Hydrogen in a spherical cavity: hypervirial bounds

In atomic units, H = −½∇² − 1/r acts in the 3D continuum region r < 12, with ψ = 0 at r = 12. Use moments of the density to locate E, the second level with ℓ = 2, and its force on the wall at r = R = 12, meaning −∂E/∂R at fixed potential. Levels are counted within that sector.

Bounds, including intermediate ones, are rounded outwards (lower ones down, upper ones up). Gaps come from the printed numbers.

With r = 12x and e = 288E, u = r × (radial function) obeys −u″ + Qu = eu, where Q = 6/x² − 24/x. Let ∫u² dx = 1 and w = u′(1)². For g(0) = 0, the commutator with g∂ + ∂g gives ⟨Dg⟩ = g(1)w, where Dg = ½g‴ + 2(e − Q)g′ − Q′g. So
  g = x: w = 2e + 24⟨1/x⟩
  g = x²: w = 4e⟨x⟩ − 12⟨1/x⟩ + 72
  g = x³: w = 6e⟨x²⟩ − 21 + 120⟨x⟩
  g = x⁴: w = 8e⟨x³⟩ − 24⟨x⟩ + 168⟨x²⟩
  g = x⁵: w = 10e⟨x⁴⟩ − 18⟨x²⟩ + 216⟨x³⟩
  g = x⁶: w = 12e⟨x⁵⟩ + 264⟨x⁴⟩
  g = x⁷: w = 14e⟨x⁶⟩ + 33⟨x⁴⟩ + 312⟨x⁵⟩
  g = x⁸: w = 16e⟨x⁷⟩ + 84⟨x⁵⟩ + 360⟨x⁶⟩
If Dg > 0 inside and g(1) ≤ 0, the two sides have opposite signs, so no level has that e. Dg is linear in e, so checking two energies excludes all between. The windows below are placed knowing the levels, from local-energy bounds.

g = x + 24x³ − 654x⁴ + 3084x⁵ − 6233x⁶ + 6360x⁷ − 3240x⁸ + 658x⁹ has g(1) = 0 and
  x·Dg = e(2x + 144x³ − 5232x⁴ + 30840x⁵ − 74796x⁶ + 89040x⁷ − 51840x⁸ + 11844x⁹) + 24 − 504x + 18576x² − 165384x³ + 666144x⁴ − 1435632x⁵ + 1712160x⁶ − 1063752x⁷ + 268464x⁸.
At e = 1 that is 24 − 502x + 18576x² − 165240x³ + 660912x⁴ − 1404792x⁵ + 1637364x⁶ − 974712x⁷ + 216624x⁸ + 11844x⁹, which stays above 0.13 on 0 < x < 1, coming closest near x = 0.63.
At e = 9 that is 24 − 486x + 18576x² − 164088x³ + 619056x⁴ − 1158072x⁵ + 1038996x⁶ − 262392x⁷ − 198096x⁸ + 106596x⁹, which stays above 6 on 0 < x < 1, coming closest near x = 0.34.
This excludes 1 ≤ e ≤ 9.

g = 2x − 36x² + 351x³ − 1825x⁴ + 5169x⁵ − 8286x⁶ + 7528x⁷ − 3620x⁸ + 717x⁹ has g(1) = 0 and
  x·Dg = e(4x − 144x² + 2106x³ − 14600x⁴ + 51690x⁵ − 99432x⁶ + 105392x⁷ − 57920x⁸ + 12906x⁹) + 480 − 9963x + 85920x² − 399642x³ + 1116504x⁴ − 1939080x⁵ + 2044656x⁶ − 1191348x⁷ + 292536x⁸.
At e = 13 that is 480 − 9911x + 84048x² − 372264x³ + 926704x⁴ − 1267110x⁵ + 752040x⁶ + 178748x⁷ − 460424x⁸ + 167778x⁹, which stays above 0.25 on 0 < x < 1, coming closest near x = 0.63.
At e = 19 that is 480 − 9887x + 83184x² − 359628x³ + 839104x⁴ − 956970x⁵ + 155448x⁶ + 811100x⁷ − 807944x⁸ + 245214x⁹, which stays above 0.38 on 0 < x < 1, coming closest near x = 0.38.
This excludes 13 ≤ e ≤ 19.

Local-energy bounds show that the second level is the only one between e = 19 and 63, with the next Δ ≈ 62.8 higher. For each degree of g, linear programs extend chains of excluded windows inwards from those two values until the steps become small, each aimed part of the way to the known level and checked exactly. On what is left, any g with g(1) = 1 puts w between the extremes of Dg.
degree | new windows | e ≥ | e ≤ | gap/Δ | w ≥ | w ≤ | seconds
4 | 0 | 19 | 63 | 0.70 | – | – | 0.05
6 | 0 | 19 | 63 | 0.70 | – | – | 0.07
8 | 0 | 19 | 63 | 0.70 | – | – | 0.09
10 | 4 | 26 | 63 | 0.59 | – | – | 0.2
12 | 14 | 29.3 | 34.4 | 0.081 | 111 | 123 | 0.6
14 | 16 | 31.58 | 31.90 | 0.0051 | 116.31 | 116.97 | 0.8
16 | 16 | 31.6786 | 31.6863 | 1.2e-4 | 116.521 | 116.538 | 1
The best of these give 0.109995 ≤ E ≤ 0.110022, and the force w/(2R³) = w/3456 lies between 0.0337155 and 0.0337205.

The eigenfunction has e ≈ 31.7, ⟨1/x⟩ ≈ 2.215, ⟨x⟩ ≈ 0.5611 and ⟨x²⟩ ≈ 0.3693 (uncertified), so the first relation reads w ≈ 63.4 + 53.2 ≈ 117.